An acceptor in a spherical valence band without spin–orbit coupling in an exchange field

The Luttinger parameters are γ₁ = 1 and γ₂ = γ₃ = 0.3. With spin-1 matrices J, in effective atomic units, H = 1.1p² − 0.9(p·J)² − J_z − 1/r. Enclose E, the lowest level with F_z = L_z + J_z = 2 and odd parity, in the 3D continuum.

Bounds are rounded outwards (lower ones down, upper ones up), and each ε up to which W ≥ 0 is proved is rounded down. Gaps and percentages come from the printed numbers.

The bands' inverse masses are 0.4 and 2.2. At p = 0 the states J_z = 1, 0, −1 have energies −1, 0 and 1, so the lowest edge is E₀ = −1. The kinetic energy is ½p·Gp for a 9×9 matrix G, whose symmetric choice has eigenvalues −0.5 (×3), 1.3 (×5) and 4. The momenta commute, so 0.9iε_abc J_c can be added to G_ab for free, which makes them 0.4 (×8) and 5.8.

The kinetic energy is at least 0.2p², and the sector's lowest Coulomb level has n = 2, so E ≥ −1/(2·0.4·2²) − 1 ≥ −1.3125. From above, the trial function r e^(−λr) with nℓ, m, spin = 2p, 1, 1 has ⟨H⟩ = 0.56λ² − 0.5λ − 1, and λ = 0.45 gives E ≤ −1.1116.

To prove E ≥ ε, show that H − ε has no negative eigenvalue. For a share t of the kinetic energy, write H − ε = [t(p² + λ²)/2 − 1/r] + W. The bracket is diagonal in the Sturmians, which are Coulomb functions with the common exponent λ and ⟨1/r⟩ = 1. Its entries are tλn − 1, with n = radial nodes + ℓ + 1, so only the first few are negative. W is a sum of squares ‖Xψ‖². Projecting each Xψ on a few Sturmians can only lower it, and leaves a finite matrix (Bazley–Fox).

Take t = 0.39, λ = 1.1 and ε = −1.236, so that W = ½p·(G − 0.39)p + diag(0.00005, 1.00005, 2.00005). Drop the last term, which is positive. Let c₁ to c₆ be ψ's coefficients on (nℓ, m, spin) = (2p, 1, 1), (3p, 1, 1), (4p, 1, 1), (4f, 3, −1), (4f, 2, 0), (4f, 1, 1). The bracket is nonnegative on all others, and on these it gives
  −0.142c₁² + 0.287c₂² + 0.716c₃² + 0.716c₄² + 0.716c₅² + 0.716c₆².
Projected on n ≤ 3, the term in p·(G − t)p adds
  0.6698(c₁ + 0.002737c₂ − 0.3145c₃ + 1.478c₄ − 0.8534c₅ + 0.3816c₆)²
  + 0.005495(c₂ + (√10/5)c₃ − (36/73)c₄ + (12√3/73)c₅ − 0.1273c₆)²
  + 0.002750(c₃)²
  + 0.02859(c₄ − 0.4108c₅ + 0.1837c₆)²
  + 0.01021(c₅ − 0.08573c₆)²
  + 0.008566(c₆)².
The sum has the diagonal 0.528, 0.293, 0.787, 2.21, 1.22, 0.823. Eliminating c₆ down to c₁ gives the pivots 0.823, 1.16, 1.54, 0.738, 0.292, 0.034. With no negative pivots, E ≥ −1.236.

Now every square is projected on n ≤ N + 1 and ℓ ≤ max ℓ + 1. The upper bound is Rayleigh–Ritz's on n ≤ N, with its own λ, and both are checked in interval arithmetic.
N | max ℓ | functions | λ | t | lower | upper | gap/binding | seconds, given λ
2 | 1 | 1 | 1.1 | 0.37 | −1.226 | −1.111 | 0.88 | 0.1
3 | 2 | 2 | 0.9 | 0.37 | −1.156 | −1.111 | 0.34 | 0.09
4 | 3 | 6 | 0.9 | 0.34 | −1.1395 | −1.1269 | 0.096 | 0.1
6 | 5 | 17 | 1 | 0.26 | −1.13205 | −1.13089 | 0.0088 | 0.1
8 | 6 | 31 | 1 | 0.26 | −1.13154 | −1.131327 | 0.0016 | 0.1
11 | 7 | 64 | 1.2 | 0.18 | −1.131441 | −1.131414 | 2.1e-4 | 0.1
15 | 8 | 104 | 1.5 | 0.11 | −1.1314280 | −1.1314242 | 2.9e-5 | 0.2
21 | 9 | 200 | 1.5 | 0.11 | −1.13142596 | −1.131425600 | 2.7e-6 | 0.2
29 | 11 | 358 | 2 | 0.065 | −1.131425685 | −1.131425660 | 1.9e-7 | 0.6
The binding energy obeys 0.131425660 ≤ E₀ − E ≤ 0.131425685, and relative gaps use its lower end. The earlier lower bounds fall short of the best upper one by 138% (heaviest mass) and 80% (the worked projection).

Keeping only the lowest angular momenta, at N = 15 and the same λ, with t searched afresh:
max ℓ | its weight in ψ at N = 29 (uncertified) | lower | upper
1 | 0.9296 | −1.25 | −1.111
3 | 0.0681 | −1.1349 | −1.13056
5 | 0.0022 | −1.131488 | −1.131400

At N = 15 and λ = 1.5, a small t leaves more Sturmians with tλn < 1, and a large t makes W ≥ 0 fail sooner:
t | 1/(tλ) | W ≥ 0 is proved up to ε = | lower
0.01 | 66.7 | −1.0113 | none found
0.03 | 22.2 | −1.0338 | none found
0.06 | 11.1 | −1.0675 | −1.1314287
0.11 | 6.06 | −1.1238 | −1.1314280
0.22 | 3.03 | −1.2475 | −1.248

The best Ritz function's moments (uncertified), with the first trial's in brackets, are ⟨1/r⟩ ≈ 0.290 (0.225), ⟨r⟩ ≈ 4.50 (5.56), ⟨p²⟩ ≈ 0.381 (0.203), ⟨J_z⟩ ≈ 0.986 (1.00) and ⟨J_z²⟩ ≈ 0.993 (1.00).

Other levels, bounded the same way:
sector | level | lower | upper | level − E ≥ | ≤
F_z = 1, even | 1 | −1.74296 | −1.74289 | −0.61154 | −0.61146
F_z = 0, even | 1 | −1.08852 | −1.08817 | 0.04290 | 0.04326
F_z = 1, odd | 1 | −1.21652 | −1.21650 | −0.08510 | −0.08507

Varying the coefficient of −J_z:
coefficient of −J_z | E₀ | binding at least | at most
0 | 0 | 0.21770 | 0.21772
0.5 | −0.5 | 0.14410 | 0.14412
1 | −1 | 0.13142 | 0.13143
2 | −2 | 0.12441 | 0.12442
4 | −4 | 0.12084 | 0.12086